Concavity between exact solutions for a sextic potential in three dimensions

(a) A particle in three dimensions has H = −∇² + V with V = r⁶ + r⁴ − 31r²/4 (ħ²/2m = 1). E₀ is its lowest energy. Enclose E₀ using nearby potentials whose lowest states are known in closed form.
(b) As in (a), with V = r⁶ + 2r⁴ − 7r².
(c) As in (a), with V = r⁶ + 4r⁴ − 4r².

Bounds, including those on roots, are rounded outwards (lower ones down, upper ones up). Gaps and percentages come from the rounded numbers as printed.

(a) The ground state has no node, so work among radial states. Here ∇²ψ = ψ″ + 2ψ′/r, with weight r².

Let λ be the coefficient of r² in V, here −31/4. The lowest level E(λ) is a minimum of linear functions, so it is concave. With φ = e^(−r⁴/4 − r²/4),
  Hφ = [(λ + 19/4)r² + 3/2]φ
  H(r²φ) = [(λ + 35/4)r⁴ + 7r²/2 − 6]φ
  H(r⁴φ) = [(λ + 51/4)r⁶ + 11r⁴/2 − 20r²]φ
At λ = −4N − 19/4, H keeps polynomials of degree N in r², times φ. The N + 1 eigenfunctions so found have at most N nodes, so they are the lowest.

N = 0, λ = −19/4: E = 3/2.

N = 1, λ = −35/4: the matrix [[3/2, −6], [−4, 7/2]] has the characteristic polynomial (2E + 5)(2E − 15)/4, with lowest root −5/2.

N = 2, λ = −51/4: the matrix [[3/2, −6, 0], [−8, 7/2, −20], [0, −4, 11/2]] has the characteristic polynomial E³ − 21E²/2 − 381E/4 + 2841/8, with lowest root between −7.7386 and −7.7385.

The chord from N = 0 to 1 lies under the curve, so E₀ ≥ (1/4)(1.5) + (3/4)(−2.5) ≥ −1.5. The chord from N = 2 to 1, continued, lies over it: E₀ ≤ (5/4)(−2.5) − (1/4)(−7.7386) ≤ −1.1903.

A rough trial state does no better. Take ψ = (1 + 4r²)φ with φ = e^(−3r²/2), so that ψ′/φ = 5r − 12r³. Averaging over the normalized φ², ⟨rⁿ⁺²⟩/⟨rⁿ⟩ = (n + 3)/6, so ⟨r²⟩ = 1/2, ⟨r⁴⟩ = 5/12, ⟨r⁶⟩ = 35/72, ⟨r⁸⟩ = 35/48 and ⟨r¹⁰⟩ = 385/288. Then
  norm = ⟨16r⁴ + 8r² + 1⟩ = 20/3 + 4 + 1 = 35/3
  kinetic = ⟨144r⁶ − 120r⁴ + 25r²⟩ = 70 − 50 + 25/2 = 65/2
  potential = ⟨16r¹⁰ + 24r⁸ − 115r⁶ − 61r⁴ − 31r²/4⟩ = 385/18 + 35/2 − 4025/72 − 305/12 − 31/8 = −1667/36
and E₀ ≤ (65/2 − 1667/36)/(35/3) = −71/60 < −1.1833.

So −1.5000 ≤ E₀ ≤ −1.1903, a gap of 6.5% of the zero-point energy (4.80). Numerically (uncertified) E₀ ≈ −1.39232. On the same scale the lower bound misses it by 2.2%, and the upper bounds −1.1903 and −1.1833 by 4.2% and 4.4%.

(b) Let λ be the coefficient of r² in V, here −7. With φ = e^(−r⁴/4 − r²/2),
  Hφ = [(λ + 4)r² + 3]φ
  H(r²φ) = [(λ + 8)r⁴ + 7r² − 6]φ
  H(r⁴φ) = [(λ + 12)r⁶ + 11r⁴ − 20r²]φ
At λ = −4N − 4, H keeps polynomials of degree N in r², times φ.

N = 0, λ = −4: E = 3.

N = 1, λ = −8: the matrix [[3, −6], [−4, 7]] has the characteristic polynomial E² − 10E − 3, with lowest root 5 − 2√7, between −0.2916 and −0.2915.

N = 2, λ = −12: the matrix [[3, −6, 0], [−8, 7, −20], [0, −4, 11]] has the characteristic polynomial E³ − 21E² + 3E + 537, with lowest root between −4.5281 and −4.528.

The chord from N = 0 to 1 lies under the curve, so E₀ ≥ (1/4)(3) + (3/4)(−0.2916) ≥ 0.5313. The chord from N = 2 to 1, continued, lies over it: E₀ ≤ (5/4)(−0.2915) − (1/4)(−4.5281) ≤ 0.7677.

A trial state does better. Take ψ = (1 + 2r²)φ with φ = e^(−3r²/2), so that ψ′/φ = r − 6r³. Averaging over the normalized φ², ⟨rⁿ⁺²⟩/⟨rⁿ⟩ = (n + 3)/6, so ⟨r²⟩ = 1/2, ⟨r⁴⟩ = 5/12, ⟨r⁶⟩ = 35/72, ⟨r⁸⟩ = 35/48 and ⟨r¹⁰⟩ = 385/288. Then
  norm = ⟨4r⁴ + 4r² + 1⟩ = 5/3 + 2 + 1 = 14/3
  kinetic = ⟨36r⁶ − 12r⁴ + r²⟩ = 35/2 − 5 + 1/2 = 13
  potential = ⟨4r¹⁰ + 12r⁸ − 19r⁶ − 26r⁴ − 7r²⟩ = 385/72 + 35/4 − 665/72 − 65/6 − 7/2 = −341/36
and E₀ ≤ (13 − 341/36)/(14/3) = 127/168 < 0.7560.

So 0.5313 ≤ E₀ ≤ 0.7560, a gap of 4.9% of the zero-point energy (4.61). Numerically (uncertified) E₀ ≈ 0.61003. On the same scale the lower bound misses it by 1.7%, and the upper bounds 0.7677 and 0.7560 by 3.4% and 3.2%.

(c) Let λ be the coefficient of r² in V, here −4. With φ = e^(−r⁴/4 − r²),
  Hφ = [(λ + 1)r² + 6]φ
  H(r²φ) = [(λ + 5)r⁴ + 14r² − 6]φ
  H(r⁴φ) = [(λ + 9)r⁶ + 22r⁴ − 20r²]φ
At λ = −4N − 1, H keeps polynomials of degree N in r², times φ.

N = 0, λ = −1: E = 6.

N = 1, λ = −5: the matrix [[6, −6], [−4, 14]] has the characteristic polynomial E² − 20E + 60, with lowest root 10 − 2√10, between 3.6754 and 3.6755.

N = 2, λ = −9: the matrix [[6, −6, 0], [−8, 14, −20], [0, −4, 22]] has the characteristic polynomial E³ − 42E² + 396E − 312, with lowest root between 0.8657 and 0.8658.

The chord from N = 0 to 1 lies under the curve, so E₀ ≥ (1/4)(6) + (3/4)(3.6754) ≥ 4.2565. The chord from N = 2 to 1, continued, lies over it: E₀ ≤ (5/4)(3.6755) − (1/4)(0.8657) ≤ 4.378.

A trial state does better. Take ψ = (1 + 2r²)φ with φ = e^(−2r²), so that ψ′/φ = −8r³. Averaging over the normalized φ², ⟨rⁿ⁺²⟩/⟨rⁿ⟩ = (n + 3)/8, so ⟨r²⟩ = 3/8, ⟨r⁴⟩ = 15/64, ⟨r⁶⟩ = 105/512, ⟨r⁸⟩ = 945/4096 and ⟨r¹⁰⟩ = 10395/32768. Then
  norm = ⟨4r⁴ + 4r² + 1⟩ = 15/16 + 3/2 + 1 = 55/16
  kinetic = ⟨64r⁶⟩ = 105/8
  potential = ⟨4r¹⁰ + 20r⁸ + r⁶ − 12r⁴ − 4r²⟩ = 10395/8192 + 4725/1024 + 105/512 − 45/16 − 3/2 = 14547/8192
and E₀ ≤ (105/8 + 14547/8192)/(55/16) = 11097/2560 < 4.3348.

So 4.2565 ≤ E₀ ≤ 4.3348, a gap of 1.5% of the zero-point energy (5.20). Numerically (uncertified) E₀ ≈ 4.29603. On the same scale the lower bound misses it by 0.76%, and the upper bounds 4.3780 and 4.3348 by 1.6% and 0.75%.